One electron on the bare nuclei of C₄H₃ClN₂ (SMILES Clc1ncccn1)

The 10 nuclei of C₄H₃ClN₂ are fixed by this idealized Z-matrix, in bohr and degrees:
Cl1
C2 Cl1 3.22
N3 C2 2.53 Cl1 116.5
C4 N3 2.54 C2 115.1 Cl1 180
C5 C4 2.6 N3 123.5 C2 0
C6 C5 2.6 C4 115.8 N3 0
N7 C6 2.54 C5 123.5 C4 0
H8 C4 2.05 N3 115.3 C2 180
H9 C5 2.04 C4 122.1 N3 180
H10 C6 2.05 C5 121.1 C4 180
One nonrelativistic electron in ℝ³ has H = −½Δ − Σ Zᵢ/rᵢ in atomic units. We enclose the deepest levels of this ion, C₄H₃ClN₂⁵⁷⁺.

Bounds are rounded outwards (lower ones down, upper ones up). Percentages come from the printed numbers.

Near a nucleus Z, the other 9 attract by Φ + U₁ + U₂ + …, where the multipole Uₗ has the angular mean square (Mₗrˡ)²/(2l+1), so M₁ is the field. Its 1s level should be near e = −Z²/2 − Φ. Distances are shown rounded, but all sums use them unrounded.
Cl1: Φ = 6/3.22 + 2×7/4.90 + 2×6/7.23 + 6/8.27 + 2×1/8.79 + 1/10.3 ≈ 7.428, so e ≈ −151.928. The fields, 0.58 from C2, 0.29 from N3, 0.29 from N7, 0.11 from C4 and 5 more, combine to M₁ = 1.43; M₂ = 0.302 and M₃ = 0.071.

Cutting space into disjoint balls and their exterior, with Neumann conditions, lowers every level. For a nucleus alone in a ball of radius d, the slopes of hydrogen's regular s and p solutions at Zd give floors, in units of Z²: Cl (d = 0.9) has its first two levels above −0.501×289 and −0.126×289; N (d = 0.7) has no level under −0.508×49; C (d = 0.7) has no level under −0.522×36; H (d = 0.6) has no level under −2.557. In Cl1's ball the others attract by at most Σ Z/(distance − 0.9) ≈ 6/2.32 + 2×7/4.003 + 2×6/6.33 + 6/7.37 + 2×1/7.89 + 1/9.41, which rounds up to 9.2. The exterior's potential is harmonic, so it is lowest on some ball's surface. For each ball, here are that attraction, the floors under its first two levels, and the floor under the potential on its surface.
ball | others | first | second | surface
Cl1 | 9.2 | −154.0 | −45.7 | −28.1
C2 | 19.7 | −38.5 | – | −28.3
N3, N7 | 16.0 | −40.9 | – | −26.0
C4, C6 | 15.7 | −34.5 | – | −24.3
C5 | 15.0 | −33.8 | – | −23.6
H8 (the worst H) | 13.7 | −16.3 | – | −15.4
So at most one level lies under ρ = −45.7, set by Cl1's second level, and the ground energy is at least −154, against −1682 for the united atom. The balls tried give no ρ a full hartree above the 1s levels of C and N, so those aren't enclosed.

With that count, Temple's lower bound lies about σ²/(−45.7 − e) under the energy of a trial function with variance σ². A plain 1s has σ² ≈ M₁²/Z² + 9M₂²/2Z⁴ + 45M₃²/Z⁶. The factor 1 + Σ Uₗ(1/(lZ²) + r/((l+1)Z)), over l ≤ L, cancels those multipoles and gains about 9M₁²/4Z⁴ + 15M₂²/2Z⁶ + 525M₃²/8Z⁸.
Cl1: σ² ≈ 1.43²/289 + 0.302²/18560 + 0.071²/536390 ≈ 0.0071, and with every remainder bounded it is at most 0.0072, costing 0.0072/106 = 6.8×10⁻⁵. Polarizing gains 5.5×10⁻⁵ + 2.8×10⁻⁸ + 4.7×10⁻¹¹, and leaves σ² ≤ 5.4×10⁻⁶, 3.3×10⁻⁸, 2.3×10⁻⁸ for L = 1, 2, 3.

Temple's and Ritz's bounds take 90 ms of interval arithmetic. The table has the level's enclosure without polarization, its widths before rounding as L grows, and the best enclosure.
level | near | L=0 | widths at L=1, 2, 3 | best | width/Φ
1 | Cl1 | [−151.928128, −151.928060] | 5×10⁻⁸, 3×10⁻¹⁰, 2×10⁻¹⁰ | [−151.928115454, −151.928115453] | 1×10⁻⁸%

To more digits Cl1's e is in [−151.9280601, −151.9280600], so level 1 lies between 5.53×10⁻⁵ and 5.55×10⁻⁵ below it. The balls' −154 was 1.4% too low.